Ground-state conditions on ⟨X⟩ for the transverse-field Ising ferromagnet on the three-dimensional Lieb lattice, h = 3.5

Spins 1/2 with Pauli matrices X, Y, Z sit on the infinite three-dimensional Lieb lattice (a simple cubic lattice with an extra site on every bond). Its 3D cell has four sites (A, B1 to B3), and B1(0,1,0) is B1 shifted by (0,1,0) cells. Each cell's six bonds are equivalent, with J = −1: A–B1, A–B1(0,1,0), A–B2, A–B2(0,0,1), A–B3, A–B3(−1,0,0).
H = Σ J ZᵢZⱼ − h Σ Xᵢ counts each bond once, with h = 3.5. Bound x(B), the mean of ⟨X⟩ over the B sites, from both sides, for every periodic state that has the least energy per site, e.

Bounds and ranges are rounded outwards (lower ends down, upper ends up). Widths and percentages come from the printed numbers.

Let z be the mean of ⟨ZZ⟩ over the bonds and x(A), x(B) those of ⟨X⟩ over each letter's sites. Then e = −1.5 z − 0.875 x(A) − 2.625 x(B). A ground state is stationary, ⟨[H, O]⟩ = 0 for any local O. It is also stable, ⟨P†[H, P]⟩ ≥ 0, as no local operator P can lower its energy (Bratteli–Kishimoto–Robinson). Both conditions are linear in the state, so they survive averaging over symmetries.

Call B1 site 0 and its neighbours A, A(0,−1,0) sites 1 to 2. Then
  [H, Z₀]/2i = 3.5 Y₀
  [H, Y₀]/2i = −3.5 Z₀ + X₀Z₁ + X₀Z₂
For P = aZ₀ + ibY₀, stability reads a²(3.5 x(B)) + 2ab(3.5) + b²(3.5 x(B) + 2z) ≥ 0 for all real a and b. So x(B) > 0 and, since |⟨ZZ⟩| ≤ 1, the determinant gives 3.5 x(B)² + 2x(B) ≥ 3.5. That alone proves x(B) ≥ 0.754.
Stationarity of Y₀Z₁, with equivalent strings merged, is
  x(B) + 3.5 ⟨Y₀Y₁⟩ − 3.5 z + ⟨X₀Z₁Z₂⟩ = 0.

Any state bounds e from above. These repeat a unit along the given cell vectors, perhaps with commuting or disjoint gates on top, so that interval arithmetic can evaluate them on the infinite lattice.
optimized unit | repeated by | e ≤
four unentangled spins | (1,0,0) (0,1,0) (0,0,1) | −3.5 + 10⁻⁶
four spins with 6 commuting gates exp(−iθSᶻSᶻ), one a bond, in local axes | (1,0,0) (0,1,0) (0,0,1) | −3.6060
one 16-site cluster | (1,0,1) (1,0,−1) (0,2,0) | −3.5724
one 16-site cluster joined by four 4-site gates | (1,1,1) (1,1,−1) (1,−1,1) | −3.6076

The matrix ⟨P†Q⟩ over any list of operators is positive semidefinite in every state. A ground state averaged over symmetries keeps its energy, so entries can be equated under translations and 48 point operations, and many vanish or coincide by spin symmetries and time reversal. Optimizing over the remaining entries, or moments, is a semidefinite program, whose dual certificate is verified in interval arithmetic. Lists are centred on A and B1, with 1 included, and reach is the sum of an operator's sites' distances from the centre, in bonds. This positivity uses X, Y, Z to reach 3 (129+69); H's own bond strings to reach 5 (42+22); other Pauli strings on bonds to reach 3 (96+96); products of spins two steps apart to reach 2 (189+99). Stability uses X, Y, Z to reach 3 (129+69); bond strings to reach 1 (54+18). The equations come from those short products O of two listed operators whose commutator needs no new moment. Each row minimizes and maximizes x(B), and also e where no trial energy is assumed.
row | constraints | moments | equations | x(B) | width, of the possible 2 | e | seconds for x(B)
1 | positivity, and e at most the unentangled state's | 1052 | 0 | 0.866 to 1.000 | 6.7% | ≥ −3.6107 | 4
2 | positivity, and e at most the best trial state's | 1052 | 0 | 0.966 to 0.984 | 0.90% | ≥ −3.6107 | 6
3 | positivity and stationarity, with no trial state | 1052 | 58 | −0.983 to 0.983 | 98% | −3.6107 to 3.6107 | 5
4 | row 3, and stability for P on one site | 1052 | 58 | 0.934 to 0.979 | 2.3% | −3.6107 to −3.5068 | 4
5 | row 3, and stability for sums of one-site operators | 1100 | 81 | 0.971 to 0.978 | 0.35% | −3.6105 to −3.5952 | 7
6 | row 5, with bond strings in those sums | 1238 | 129 | 0.976 to 0.978 | 0.10% | −3.6105 to −3.6095 | 6
7 | row 6 without stationarity | 1238 | 0 | 0.974 to 0.978 | 0.20% | −3.6107 to −3.6094 | 8
8 | row 6, and e at most the best trial state's | 1238 | 129 | 0.976 to 0.978 | 0.10% | ≥ −3.6105 | 10
9 | row 8 with longer lists | 3338 | 457 | 0.976 to 0.978 | 0.10% | ≥ −3.6102 | 70

Row 9 takes X, Y, Z to reach 4 (183+207); other Pauli strings on bonds to reach 5 (336+176) for positivity and X, Y, Z to reach 4 (183+207); bond strings to reach 3 (108+108) for stability. The trial energy alone (row 2) leaves a window of 0.018, stability and stationarity alone (row 6) leave 0.002, and together (row 8) they leave 0.002. With no wavefunction at all, the conditions prove e ≤ −3.6095, which beats every trial state here.

The rows' certificates aren't printed. Row 9 gives the best lower bound on e, and row 6 the best upper one. So −3.6102 ≤ e ≤ −3.6095. Quantum Monte Carlo on 864 sites at temperature 1/10 gives an uncertified −3.6090 ± 0.0009, which is 0.0005 above the upper bound, but within its error of it.
The result is 0.976 ≤ x(B) ≤ 0.978, from row 6. The unentangled state has 1.000, which is ruled out, and the best trial state has 0.979, which is ruled out. Row 8 also bounds other symmetry-averaged means:
mean | proved range
z | 0.150 to 0.154
x(A) | 0.933 to 0.937
ZZ on A–A(1,0,0) (2 steps apart) | 0.032 to 0.046
ZZ on A–B1(1,0,0) (3 steps apart) | 0.005 to 0.018
ZZ on A–B1(0,−1,0) (3 steps apart) | 0.002 to 0.020
ZZ on A–A(1,1,0) (4 steps apart) | −0.009 to 0.028

At other fields, row 6 needs no trial state to give:
h | x(B) | e | width of e's range, relative to its lower end
0.5 | 0.243 to 0.712 | −1.5516 to −0.8667 | 44%
1.5 | 0.630 to 0.877 | −1.9403 to −1.7290 | 11%
2.5 | 0.900 to 0.953 | −2.6681 to −2.6519 | 0.61%
4.5 | 0.986 to 0.987 | −4.5848 to −4.5845 | 0.0065%
5.5 | 0.991 to 0.992 | −5.5690 to −5.5688 | 0.0036%
7.5 | 0.995 to 0.996 | −7.5504 to −7.5502 | 0.0026%